Rydberg blockade on a 14-site patch of the maple-leaf lattice, at detuning Δ = 0

14 atoms sit on a triangular grid of spacing 1 (dots are empty):
 .   .   1   .
   .   2   3   .
 4   5   6   .
   .   7   8   9
 .  10  11  12
  13  14   .   .
A radius of 1.3 blockades 24 pairs: 1–2, 1–3, 2–3, 2–5, 2–6, 3–6, 4–5, 5–6, 5–7, 6–7, 6–8, 7–8, 7–10, 7–11, 8–9, 8–11, 8–12, 9–12, 10–11, 10–13, 10–14, 11–12, 11–14, 13–14. No such pair may be doubly excited. In units of half the Rabi frequency, H = −Σ σˣᵢ − Δk on the allowed configurations, where k counts excited atoms and Δ = 0. Bound the lowest energy E₀.

Bounds, including those on Hψ/ψ, ⟨k⟩ and the cliques' levels, are rounded outwards (lower ones down, upper ones up). Widths come from the printed bounds.

Keeping the blockade only inside the cliques {1,2,3}, {4}, {5,6,7}, {8,9,12}, {10,11,14}, {13} enlarges the space, which can only lower the energy. Each clique is then a superatom whose drive grows as √size, with lowest level −√3 > −1.733 and −√1 = −1, so E₀ ≥ −4×1.733 − 2×1 = −8.932.

Off-diagonal elements are ≤ 0, so E₀ ≥ min Hψ/ψ for any ψ > 0 (Barta). The N(k) configurations with k excitations leave at most F(k) atoms free to be excited. Take ψ = 0.65ᵏ. Then Hψ/ψ (last column) is lowest for an excited set that leaves the most free:
k | N | such a set | its free atoms | F | −k/0.65 − 0.65F ≥
0 | 1 | {} | {1…14} | 14 | −9.1
1 | 14 | {4} | {1,2,3,6…14} | 12 | −9.34
2 | 67 | {1,4} | {6…14} | 9 | −8.93
3 | 135 | {1,4,6} | {9…14} | 6 | −8.52
4 | 111 | {1,4,6,9} | {10,11,13,14} | 4 | −8.76
5 | 27 | {1,4,6,9,11} | {13} | 1 | −8.35
6 | 1 | {1,4,6,9,11,13} | {} | 0 | −9.24
So this ψ gives E₀ ≥ −9.34. From above, ψ = 0.55ᵏ weights the rows by N×0.3025ᵏ ≈ 1, 4.24, 6.13, 3.74, 0.929, 0.0684, 0.000766. The unrounded weights give ⟨k⟩ ≥ 1.973, so E₀ ≤ −(2/0.55)⟨k⟩ ≤ −7.17.

Now let ψ be any function of k. Barta gives E₀ ≥ −8.78 if every ratio r(k) = ψ(k+1)/ψ(k) has F(k)r(k) ≤ 8.78 − k/r(k−1). Rounding each down:
  r(0) = 8.78/14 → 0.6271
  r(1) = (8.78 − 1/0.6271)/12 → 0.5987
  r(2) = (8.78 − 2/0.5987)/9 → 0.6043
  r(3) = (8.78 − 3/0.6043)/6 → 0.6359
  r(4) = (8.78 − 4/0.6359)/4 → 0.6224
  r(5) = (8.78 − 5/0.6224)/1 → 0.7465
and finally 8.78 − 6/0.7465 ≈ 0.74 ≥ 0. This is a tridiagonal eigenproblem with squared off-diagonals (k+1)F(k) = 14, 24, 27, 24, 20, 6. Rayleigh's upper bound replaces F(k) by its mean (k+1)N(k+1)/N(k), giving 14, 2²×67/14 ≈ 19.1, 3²×135/67 ≈ 18.1, 4²×111/135 ≈ 13.2, 5²×27/111 ≈ 6.08, 6²×1/27 ≈ 1.33.

Or each excited atom brings its own factor:
atoms | neighbours | factor | true occupation ≈
4 | 4: {5} | 0.88 | 0.40
1 | 1: {2,3} | 0.68 | 0.25
9 | 9: {8,12} | 0.69 | 0.27
13 | 13: {10,14} | 0.69 | 0.25
3 | 3: {1,2,6} | 0.52 | 0.12
12 | 12: {8,9,11} | 0.56 | 0.15
14 | 14: {10,11,13} | 0.56 | 0.14
2 | 2: {1,3,5,6} | 0.52 | 0.09
5 | 5: {2,4,6,7} | 0.47 | 0.07
10 | 10: {7,11,13,14} | 0.46 | 0.07
6 | 6: {2,3,5,7,8} | 0.68 | 0.13
7 | 7: {5,6,8,10,11} | 0.56 | 0.14
8 | 8: {6,7,9,11,12} | 0.46 | 0.05
11 | 11: {7,8,10,12,14} | 0.69 | 0.11
Of the 356 configurations, none is worse than the first of these three:
  {1,4,6,9,11,13} excited, none free: −2/0.68 − 1/0.88 − 3/0.69 ≥ −8.426
  none excited, all free: −2×0.68 − 2×0.52 − 0.88 − 0.47 − 3×0.56 − 2×0.46 − 3×0.69 ≥ −8.420
  {3,4,7,12,14} excited, none free: −1/0.52 − 1/0.88 − 3/0.56 ≥ −8.417
So E₀ ≥ −8.426, against −9.34 with one factor.

Barta's and Rayleigh's bounds, each optimized separately, with parameters counted after symmetry and widths relative to the 7.3909 that driving provably gains:
  ψ(k), from the two tridiagonal eigenvalues (6 parameters): [−8.7760, −7.1937], 21%
  a factor per excited atom (14 parameters): [−8.4184, −7.3656], 14%
  × a function of k (19 parameters): [−8.0172, −7.3701], 8.8%
  × a factor per free atom (29 parameters, 0.1 s): [−7.5064, −7.3897], 1.6%
  × pair factors at distance 2 in the blockade graph (51 parameters, 0.3 s): [−7.4550, −7.3901], 0.88%
  eigenvector (all 356 configurations): [−7.3910, −7.3909]

Eigenvectors also give E₀ ≥ −6.8584 at Δ = −0.25 and −7.9825 at 0.25. By concavity in Δ, the ground state's ⟨k⟩ lies between 4(7.3909 − 6.8584) = 2.13 and 4(7.9825 − 7.3909) = 2.3664.